An angle-dependent inverse-square term in three dimensions

(a) In polar coordinates in three dimensions, let K = −∇² + 4r² + V(θ)/r² with V = 2 cos θ (ħ²/2m = 1). Decide whether K is bounded below on states with L_z = 2, and if so enclose its lowest energy E₀ there.
(b) As in (a), with V = 4 cos θ.
(c) As in (a), with V = 10 cos θ.

Bounds are rounded outwards (lower ones down, upper ones up). Gaps and percentages come from the rounded numbers as printed.

(a) Let Λ be the lowest level with L_z = 2 of the angular operator H = L² + V. The radial problem has Λ/r², so by Hardy's inequality K is bounded below in this sector if Λ > −1/4, and not if Λ < −1/4. Writing ψ = f(θ) sin²θ e^(2iϕ) turns H into −Δ + V on f, where Δf = f″ + 5f′ cot θ, with weight sin⁵θ, and V gains the constant 6. With c = cos θ ∈ [−1, 1] and the constant 6 included, V = 2c + 6.

For real W(θ), integrating ‖f′ + Wf‖² by parts gives H = A†A + U, with A = d/dθ + W and U = V + div W − W², where div W = W′ + 5W cot θ. As A†A ≥ 0, Λ ≥ inf U, and a number lies under U if the difference can be written with no negative term. With W = a sin θ, U = a²c² + (6a + 2)c + 6 − a², and inf U is largest near a = −0.329. For W = −(1/3) sin θ,
  div W = −2c and W² = 1/9 − c²/9
  U = c²/9 + 53/9
  U − 53/9 = c²/9 ≥ 0
so Λ ≥ 53/9 > 5.88888.

Take f = 1 − c/3, so that f′ = (1/3) sin θ. Averaging over the normalized measure, ⟨cⁿ⁺²⟩/⟨cⁿ⟩ = (n + 1)/(n + 7) and odd moments vanish, so ⟨c²⟩ = 1/7. Then
  norm = ⟨c²/9 − 2c/3 + 1⟩ = 1/63 + 1 = 64/63
  kinetic = ⟨−c²/9 + 1/9⟩ = −1/63 + 1/9 = 2/21
  potential = ⟨2c³/9 − 2c²/3 − 2c + 6⟩ = −2/21 + 6 = 124/21
and Λ ≤ (2/21 + 124/21)/(64/63) = 189/32 = 5.90625.

So K is bounded below in this sector. Its Friedrichs extension has E₀ = 4(1 + √(Λ + 1/4)), which increases with Λ: E₀ ≥ 4(1 + √(221/36)) = 4 + 2√221/3 > 13.91071 and E₀ ≤ 4(1 + √(197/32)) = 4 + √394/2 < 13.92472.

So 13.91071 ≤ E₀ ≤ 13.92472, a gap of 0.10% of E₀ itself. Numerically (uncertified) E₀ ≈ 13.924031. On the same scale the lower bound misses it by 0.096%, and the upper by 0.0049%.

(b) With c = cos θ ∈ [−1, 1] and the constant 6 included, V = 4c + 6.

With W = a sin θ, U = a²c² + (6a + 4)c + 6 − a², and inf U is largest near a = −0.639. For W = −(5/8) sin θ,
  div W = −15c/4 and W² = 25/64 − 25c²/64
  U = 25c²/64 + c/4 + 359/64
  U − 167/30 = 25c²/64 + c/4 + 41/960 = (25/64)(c + 8/25)² + 13/4800 ≥ 0
so Λ ≥ 167/30 > 5.56666.

Take f = 1 − 2c/3 + c²/6, so that f′ = (2/3 − c/3) sin θ. Averaging over the normalized measure, ⟨cⁿ⁺²⟩/⟨cⁿ⟩ = (n + 1)/(n + 7) and odd moments vanish, so ⟨c²⟩ = 1/7 and ⟨c⁴⟩ = 1/21. Then
  norm = ⟨c⁴/36 − 2c³/9 + 7c²/9 − 4c/3 + 1⟩ = 1/756 + 1/9 + 1 = 841/756
  kinetic = ⟨−c⁴/9 + 4c³/9 − c²/3 − 4c/9 + 4/9⟩ = −1/189 − 1/21 + 4/9 = 74/189
  potential = ⟨c⁵/9 − 13c⁴/18 + 16c³/9 − 2c²/3 − 4c + 6⟩ = −13/378 − 2/21 + 6 = 317/54
and Λ ≤ (74/189 + 317/54)/(841/756) = 4734/841 < 5.62902.

So K is bounded below in this sector. Its Friedrichs extension has E₀ = 4(1 + √(Λ + 1/4)), which increases with Λ: E₀ ≥ 4(1 + √(349/60)) = 4 + 2√5235/15 > 13.64710 and E₀ ≤ 4(1 + √(19777/3364)) = 4 + 2√19777/29 < 13.69868.

So 13.64710 ≤ E₀ ≤ 13.69868, a gap of 0.38% of E₀ itself. Numerically (uncertified) E₀ ≈ 13.698467. On the same scale the lower bound misses it by 0.37%, and the upper by 0.0016%.

(c) With c = cos θ ∈ [−1, 1] and the constant 6 included, V = 10c + 6.

With W = (bc + a) sin θ, U = b²c⁴ + 2abc³ + (a² − b² + 7b)c² + (−2ab + 6a + 10)c − a² − b + 6, and inf U is largest near a = −1.51 and b = −0.201. For W = (−3c/16 − 3/2) sin θ,
  div W = −21c²/16 − 9c + 3/16 and W² = −9c⁴/256 − 9c³/16 − 567c²/256 + 9c/16 + 9/4
  U = 9c⁴/256 + 9c³/16 + 231c²/256 + 7c/16 + 63/16
  U − 58/15 = (c + 1/3)²[(c + 1)(9c/256 + 129/256) + 37/2048] + (35/2048)(c + 13/15)² ≥ 0
so Λ ≥ 58/15 > 3.866.

Take f = 1 − 5c/3 + c², so that f′ = (5/3 − 2c) sin θ. Averaging over the normalized measure, ⟨cⁿ⁺²⟩/⟨cⁿ⟩ = (n + 1)/(n + 7) and odd moments vanish, so ⟨c²⟩ = 1/7 and ⟨c⁴⟩ = 1/21. Then
  norm = ⟨c⁴ − 10c³/3 + 43c²/9 − 10c/3 + 1⟩ = 1/21 + 43/63 + 1 = 109/63
  kinetic = ⟨−4c⁴ + 20c³/3 + 11c²/9 − 20c/3 + 25/9⟩ = −4/21 + 11/63 + 25/9 = 58/21
  potential = ⟨10c⁵ − 82c⁴/3 + 250c³/9 − 14c²/3 − 10c + 6⟩ = −82/63 − 2/3 + 6 = 254/63
and Λ ≤ (58/21 + 254/63)/(109/63) = 428/109 < 3.927.

So K is bounded below in this sector. Its Friedrichs extension has E₀ = 4(1 + √(Λ + 1/4)), which increases with Λ: E₀ ≥ 4(1 + √(247/60)) = 4 + 2√3705/15 > 12.115 and E₀ ≤ 4(1 + √(1821/436)) = 4 + 2√198489/109 < 12.175.

So 12.115 ≤ E₀ ≤ 12.175, a gap of 0.49% of E₀ itself. Numerically (uncertified) E₀ ≈ 12.1599. On the same scale the lower bound misses it by 0.37%, and the upper by 0.12%.